Proving Temple's hypothesis for ¹A₁, ³B₂ and ¹B₂ in H₅³⁺ (fan of three triangles, R = 1.25 bohr)

Two electrons move in the continuum around fixed nuclei: H(2), H(3), H(4) and H(5) follow each other at steps of 60° on a circle of radius R about H(1), where R = 1.25. In atomic units Ĥ = h₁ + h₂ + 1/r₁₂, with h = −∇²/2 − 1/r_H(1) − 1/r_H(2) − 1/r_H(3) − 1/r_H(4) − 1/r_H(5). Energies omit the nuclear repulsion, 7·1/1.25 + 2·1/2.165 + 1/2.5 ≈ 6.924. The point group is C2v, with H(1) at (0, 0, −0.43), H(2) at (0, 1.25, −0.43) and H(3) at (0, 0.63, 0.65) and the others placed by symmetry. In each of the sectors ¹A₁ (totally symmetric), ³B₂ (transforming like y) and ¹B₂, the levels are E₀ ≤ E₁ ≤ …, with each multiplet counted once. How much repulsion must a bound on E₁ keep for Temple's inequality to bound E₀?

Bounds are rounded outwards (lower ones and ρ down, upper ones up). Gaps and widths come from the printed numbers, and the gaps are rounded up.

For a normalized ψ of K symmetrized correlated Gaussians, λ = ⟨Ĥ⟩ is an upper bound and r = (Ĥ − λ)ψ is the residual. If λ < ρ ≤ E₁, then (Ĥ − E₀)(Ĥ − ρ) ≥ 0, which gives Temple's E₀ ≥ λ − ‖r‖²/(ρ − λ). Even with half its kinetic energy, h is certified to stay above −4.6. So with T the electrons' kinetic energy and any s > 0, Ĥ + c ≥ (T + s)/2 for c = 9.2 + s/2. Dividing the product by Ĥ + c discounts the residual's short wavelengths, and gives the weighted bound E₀ ≥ λ − μ(ρ + c)/(ρ − λ) for a certified μ ≥ 2⟨r|(T + s)⁻¹|r⟩. Both norms are rounded up far enough to cover the rounding of λ.

The states of h below −0.61 are counted by the eigenvalues above 1 of its Birman–Schwinger kernel. Expanding that in 1425 Sturmians, with a bound on the rest, shows that eigenvalue number 30 is at most 0.971, so there are only 29: 12×a₁ + 7×b₂ + 7×b₁ + 3×a₂. Gaussian orbitals |i⟩ approximate those, and 4×a₁ + 2×b₂ + a₂ + b₁ more, marked °, allow for correlation. Bounds on their residuals prove h ≥ Σ eᵢ|i⟩⟨i| − 0.61(1 − P), where P projects on all 37. These are the main ones used below, with their radius about the centre of charge, their mean inverse distance from each kind of centre (which shows where they sit) and their e:

orbital | √⟨r²⟩ | ⟨1/r_H(1)⟩ | ⟨1/r_H(2)⟩ | ⟨1/r_H(3)⟩ | e
1a₁ | 1.06 | 1.25 | 0.77 | 1.02 | −3.706
1b₂ | 1.50 | 0.78 | 0.90 | 0.82 | −2.688
2a₁ | 1.50 | 0.90 | 0.65 | 0.87 | −2.389
3a₁ | 2.1 | 0.78 | 0.67 | 0.58 | −1.763
2b₂ | 2.1 | 0.57 | 0.61 | 0.70 | −1.544
3b₂ | 3.2 | 0.41 | 0.42 | 0.42 | −1.210
6a₁ | 3.3 | 0.45 | 0.35 | 0.43 | −1.149
5b₂ | 4.1 | 0.31 | 0.31 | 0.33 | −0.806
8b₂° | 2.9 | 0.59 | 0.69 | 0.97 | −0.358
16a₁° | 2.9 | 1.07 | 0.53 | 0.68 | −0.211

Without repulsion a configuration has its bare energy, the sum of its e. A state with an electron outside P is only known to lie above −3.706 − 0.61 = −4.316, a ceiling on every bound from these orbitals. Bazley's projection restores part of the repulsion: by Cauchy–Schwarz, 1/r₁₂ is at least the operator that is (Q r₁₂ Q)⁻¹ on a set Q of configurations and 0 elsewhere, so that replacement lowers every level. A bound is set either by an eigenvalue of the matrix inside Q or by something left outside. Q starts from the lowest two configurations. Each later step adds the lowest one outside if that holds the bound down, and otherwise the one that gains most at that step. The first few give a certificate: with their bare energies D on a diagonal and a rounded matrix M ≥ Q r₁₂ Q, completing squares in D + M⁻¹ − x leaves as many negative ones as there are eigenvalues below x. That is done with the exact M⁻¹ and shown rounded, without terms under 0.0005, and rounding M and x can leave it a little below the table's row for the same configurations. The conclusions use each table's last row, and not these short certificates. Each table also shows how far below λ the two bounds on E₀ fall with that ρ, rounded up.

¹A₁ has 16·17/2 (a₁⊗a₁) + 9·10/2 (b₂⊗b₂) + 8·9/2 (b₁⊗b₁) + 4·5/2 (a₂⊗a₂) = 227 configurations. With K = 256 (120 s), λ = −6.5468780, ‖r‖² = 0.0307, s = 2, c = 10.2 and μ = 6.53×10⁻⁶.

added to Q | its bare energy | ρ set by | ρ | ρ − λ | Temple gap | weighted gap
nothing |  | 1a₁ 2a₁ | −6.095 | 0.4518780 | 0.0680 | 0.0000594
(1a₁)² | −3.706 − 3.706 = −7.412 | 1a₁ 2a₁ | −6.095 | 0.4518780 | 0.0680 | 0.0000594
1a₁ 2a₁ | −3.706 − 2.389 = −6.095 | 1a₁ 3a₁ | −5.469 | 1.0778780 | 0.0285 | 0.0000287
1a₁ 3a₁ | −3.706 − 1.763 = −5.469 | Q's matrix | −5.418 | 1.1288780 | 0.0272 | 0.0000277
1a₁ 6a₁ | −3.706 − 1.149 = −4.855 | Q's matrix | −5.402 | 1.1448780 | 0.0269 | 0.0000274
1b₂ 2b₂ | −2.688 − 1.544 = −4.232 | Q's matrix | −5.390 | 1.1568780 | 0.0266 | 0.0000272
1a₁ 16a₁° | −3.706 − 0.211 = −3.917 | Q's matrix | −5.385 | 1.1618780 | 0.0265 | 0.0000271
all 227 |  | Q's matrix | −5.338 | 1.2088780 | 0.0254 | 0.0000263

Dropping the repulsion already gives ρ > λ. For the first three, with x = −5.419:

rows of M | rows of M⁻¹, to four decimals | diagonal of D + M⁻¹ − x
1.375  −0.020  −0.359 | 0.7608  0.0047  0.1281 | −1.2322
−0.020  1.477  0.065 | 0.0047  0.6780  −0.0199 | 0.0020
−0.359  0.065  2.129 | 0.1281  −0.0199  0.4919 | 0.4419

The quadratic form is about −1.232(v₁ − 0.004v₂ − 0.104v₃)² + 0.455(v₃ − 0.043v₂)² + 0.0012v₂². Outside Q nothing is below (1b₂)² at −5.376, so E₁ ≥ −5.419, against the table's −5.418.

³B₂ has 16·9 (a₁⊗b₂) + 8·4 (b₁⊗a₂) = 176 configurations. With K = 256 (120 s), λ = −5.8305757, ‖r‖² = 0.0269, s = 2, c = 10.2 and μ = 7.43×10⁻⁶.

added to Q | its bare energy | ρ set by | ρ | ρ − λ | Temple gap | weighted gap
nothing |  | 1a₁ 2b₂ | −5.250 | 0.5805757 | 0.0464 | 0.0000634
1a₁ 1b₂ | −3.706 − 2.688 = −6.394 | 1a₁ 2b₂ | −5.250 | 0.5805757 | 0.0464 | 0.0000634
1a₁ 2b₂ | −3.706 − 1.544 = −5.250 | 1b₂ 2a₁ | −5.077 | 0.7535757 | 0.0357 | 0.0000506
1b₂ 2a₁ | −2.688 − 2.389 = −5.077 | 1a₁ 3b₂ | −4.916 | 0.9145757 | 0.0295 | 0.0000430
1a₁ 3b₂ | −3.706 − 1.210 = −4.916 | Q's matrix | −4.792 | 1.0385757 | 0.0260 | 0.0000387
1a₁ 8b₂° | −3.706 − 0.358 = −4.064 | Q's matrix | −4.787 | 1.0435757 | 0.0258 | 0.0000386
1a₁ 5b₂ | −3.706 − 0.806 = −4.512 | Q's matrix | −4.782 | 1.0485757 | 0.0257 | 0.0000384
all 176 |  | Q's matrix | −4.762 | 1.0685757 | 0.0252 | 0.0000379

Dropping the repulsion already gives ρ > λ. For the first three, with x = −4.793:

rows of M | rows of M⁻¹, to four decimals | diagonal of D + M⁻¹ − x
1.976  −0.063  0.029 | 0.5066  0.0144  −0.0069 | −1.0944
−0.063  2.183  −0.062 | 0.0144  0.4589  0.0139 | 0.0019
0.029  −0.062  2.012 | −0.0069  0.0139  0.4975 | 0.2135

The quadratic form is about −1.094(v₁ − 0.013v₂ + 0.006v₃)² + 0.214(v₃ + 0.065v₂)² + 0.0012v₂². Outside Q nothing is below 1a₁ 3b₂ at −4.916, so E₁ ≥ −4.916.

¹B₂ has 16·9 (a₁⊗b₂) + 8·4 (b₁⊗a₂) = 176 configurations. With K = 256 (120 s), λ = −5.5590704, ‖r‖² = 0.0349, s = 2, c = 10.2 and μ = 1.18×10⁻⁵.

added to Q | its bare energy | ρ set by | ρ | ρ − λ | Temple gap | weighted gap
nothing |  | 1a₁ 2b₂ | −5.250 | 0.3090704 | 0.113 | 0.0001890
1a₁ 1b₂ | −3.706 − 2.688 = −6.394 | 1a₁ 2b₂ | −5.250 | 0.3090704 | 0.113 | 0.0001890
1a₁ 2b₂ | −3.706 − 1.544 = −5.250 | 1b₂ 2a₁ | −5.077 | 0.4820704 | 0.0724 | 0.0001254
1b₂ 2a₁ | −2.688 − 2.389 = −5.077 | 1a₁ 3b₂ | −4.916 | 0.6430704 | 0.0543 | 0.0000970
1a₁ 3b₂ | −3.706 − 1.210 = −4.916 | Q's matrix | −4.804 | 0.7550704 | 0.0463 | 0.0000844
1a₁ 8b₂° | −3.706 − 0.358 = −4.064 | Q's matrix | −4.800 | 0.7590704 | 0.0460 | 0.0000840
1a₁ 5b₂ | −3.706 − 0.806 = −4.512 | Q's matrix | −4.795 | 0.7640704 | 0.0457 | 0.0000835
all 176 |  | Q's matrix | −4.779 | 0.7800704 | 0.0448 | 0.0000821

Dropping the repulsion already gives ρ > λ. For the first three, with x = −4.804:

rows of M | rows of M⁻¹, to four decimals | diagonal of D + M⁻¹ − x
1.417  −0.097  0.057 | 0.7083  0.0292  −0.0141 | −0.8817
−0.097  2.138  −0.449 | 0.0292  0.4928  0.1133 | 0.0468
0.057  −0.449  1.939 | −0.0141  0.1133  0.5424 | 0.2694

The quadratic form is about −0.882(v₁ − 0.033v₂ + 0.016v₃)² + 0.270(v₃ + 0.418v₂)² + 0.0006v₂². Outside Q nothing is below 1a₁ 3b₂ at −4.916, so E₁ ≥ −4.916.

Below, E₀ is enclosed by λ and the smallest gap. Separate Ritz calculations bound E₁ from above. The width of E₀'s enclosure is given relative to the ionization energy (the ion's ground energy, from a separate trial function, less this level's upper bound: −3.703 + 6.546 = 2.843 for ¹A₁, −3.703 + 5.830 = 2.127 for ³B₂, −3.703 + 5.559 = 1.856 for ¹B₂).

sector | leading configurations of E₀ → E₁ (uncertified) | E₀ | width | E₁ | E₁ − E₀
¹A₁ | (1a₁)² (96%) → 1a₁ 2a₁ (93%) | [−6.5469043, −6.5468780] | 0.00093% | [−5.338, −5.291] | [1.208, 1.256]
³B₂ | 1a₁ 1b₂ (99%) → 1a₁ 2b₂ (95%) | [−5.8306136, −5.8305757] | 0.0018% | [−4.762, −4.740] | [1.068, 1.091]
¹B₂ | 1a₁ 1b₂ (95%) → 1a₁ 2b₂ (77%) | [−5.5591525, −5.5590704] | 0.0044% | [−4.779, −4.760] | [0.780, 0.800]

The second Ritz value of ψ's Gaussians, −4.718 in ³B₂ and −4.734 in ¹B₂, is above E₁ and would be a false ρ. The lowest triplet is ³B₂, as the same methods give ³A₁ ≥ −5.528, ³B₁ ≥ −5.146 and ³A₂ ≥ −4.590.